A strict-correlation bound on the ground state of five electrons hopping on 10 sites of a square lattice

A finite lattice model has five spin-polarized electrons, at most one per site. The sites are A (1,0), B (2,0), C (0,1), D (1,1), E (2,1), F (3,1), G (0,2), H (1,2), J (2,2), K (1,3):

    A B
  C D E F
  G H J
    K

The screened pair energy 200 exp(−r/3)/r is rounded to w = 143, 88, 51, 42, 28, 25, 22 at squared distances r² = 1, 2, 4, 5, 8, 9, 10. A uniform field, adding 29 per unit of the first coordinate, gives the rounded site energies v = A 29, B 58, C 0, D 29, E 58, F 87, G 0, H 29, J 58, K 29. With n_i counting the particles on site i, the Hamiltonian is Ĥ = T + Σ v_i n_i + W, where W is the total repulsion and T hops with amplitude −t = −20 along the bonds AB, AD, BE, CD, CG, DE, DH, EF, EJ, GH, HJ, HK. E₀ is its lowest eigenvalue.

Bounds are rounded outwards (lower ones down, upper ones up). Gaps come from the printed numbers.

The pair energies are
    B  C   D   E   F   G   H   J   K
A 143 88 143  88  42  42  51  42  25
B     42  88 143  88  28  42  51  22
C        143  51  25 143  88  42  42
D            143  51  88 143  88  51
E                143  42  88 143  42
F                     22  42  88  28
G                        143  51  88
H                            143 143
J                                 88

Upper bounds. Without hopping, the best configuration (list of occupied sites) is ACFGK, with repulsion 88 + 42 + 42 + 25 + 25 + 143 + 42 + 22 + 28 + 88 = 545 and site energy 145, so E₀ ≤ 690. A trial vector from diagonalizing 252 states gives E₀ ≤ 651.77, with ⟨n⟩ = A 0.63, B 0.35, C 0.93, D 0.07, E 0.06, F 0.94, G 0.86, H 0.11, J 0.06, K 0.98 (rounding makes them total 4.99). Gaps are relative to the 38.23 that hopping gains.

Lower bounds. For any potential u, Ĥ = (T + Σ (v_i + u_i) n_i) + (W − Σ u_i n_i). The first part describes free fermions, and is at least the sum of its lowest filled levels, which are rounded down here. The second is classical, and is at least its minimum over the 252 configurations.
1. Take u = 0. The filled levels sum to −33.56 − 2.19 + 3.04 + 21.23 + 31.41 = 19.93. The classical minimum is 510, at ACFJK. So E₀ ≥ 529.93 (gap 319%).
2. Take u = −v, which leaves bare hopping. The filled levels sum to −56.06 − 32.37 − 21.41 − 12.37 + 0.00 = −122.21. The classical minimum is 545 + 145 = 690, at ACFGK. So E₀ ≥ 567.79 (gap 220%).
3. Take the mean field of the trial occupations, Σ_{j≠i} w_ij ⟨n_j⟩, rounded and shifted: u = (106, 131, 134, 308, 244, 0, 155, 306, 178, 43). The filled levels sum to 70.43 + 85.07 + 119.49 + 126.71 + 164.96 = 566.66. The classical minimum is 865 − 1078 = −213, at BDGHJ. So E₀ ≥ 353.66 (gap 780%).
4. Maximize over u, which is Kohn–Sham theory with the strictly correlated functional, and round: u = (59.5, 44, 89, 115, 107.5, 0, 95, 125.5, 61.5, 20). The filled levels sum to 44.34 + 61.79 + 70.96 + 82.00 + 103.07 = 362.16. The classical minimum is 651 − 371 = 280, at ACEGK (tied with ACFGJ, ACFHK, ACFJK, AEFGK, AFGJK, BCFGK and BDFGK). So E₀ ≥ 642.16 (gap 25%).

Before u is rounded, mixtures of the free ground states and of the classical minima share one density, A 0.65, B 0.35, C 0.76, D 0.12, E 0.13, F 0.92, G 0.58, H 0.17, J 0.35, K 0.97 (uncertified). The determinant of the filled levels is itself a trial state, with energy at most 667.5. The gap of 9.61 has two sources: the trial vector lies 5.04 above step 4's sum of levels and 4.57 above its classical minimum. Eight of the vector's likeliest configurations are
configuration | repulsion W | Σu | W − Σu above its minimum | probability
ACFGK | 545 | 263.5 | 1.5 | 0.449
BCFGK | 528 | 248 | 0 | 0.257
ACFHK | 574 | 294 | 0 | 0.059
ACFJK | 510 | 230 | 0 | 0.034
ACEGK | 651 | 371 | 0 | 0.030
ADFGK | 580 | 289.5 | 10.5 | 0.029
BCFHK | 562 | 278.5 | 3.5 | 0.027
BDFGK | 554 | 274 | 0 | 0.025

Changing the hopping, with u optimized anew and each gap relative to that hopping's gain:
t | E₀ ≥, with u = 0 | E₀ ≥, best u | E₀ ≤ | gap
3 | 591.2 | 688.637 | 688.749 | 9.0%
8 | 578.1 | 681.18 | 682.14 | 12%
20 | 529.9 | 642.16 | 651.77 | 25%
30 | 477.4 | 594.62 | 615.10 | 27%
80 | 185.6 | 325.75 | 360.17 | 10%
300 | −1151.5 | −985.99 | −941.70 | 2.7%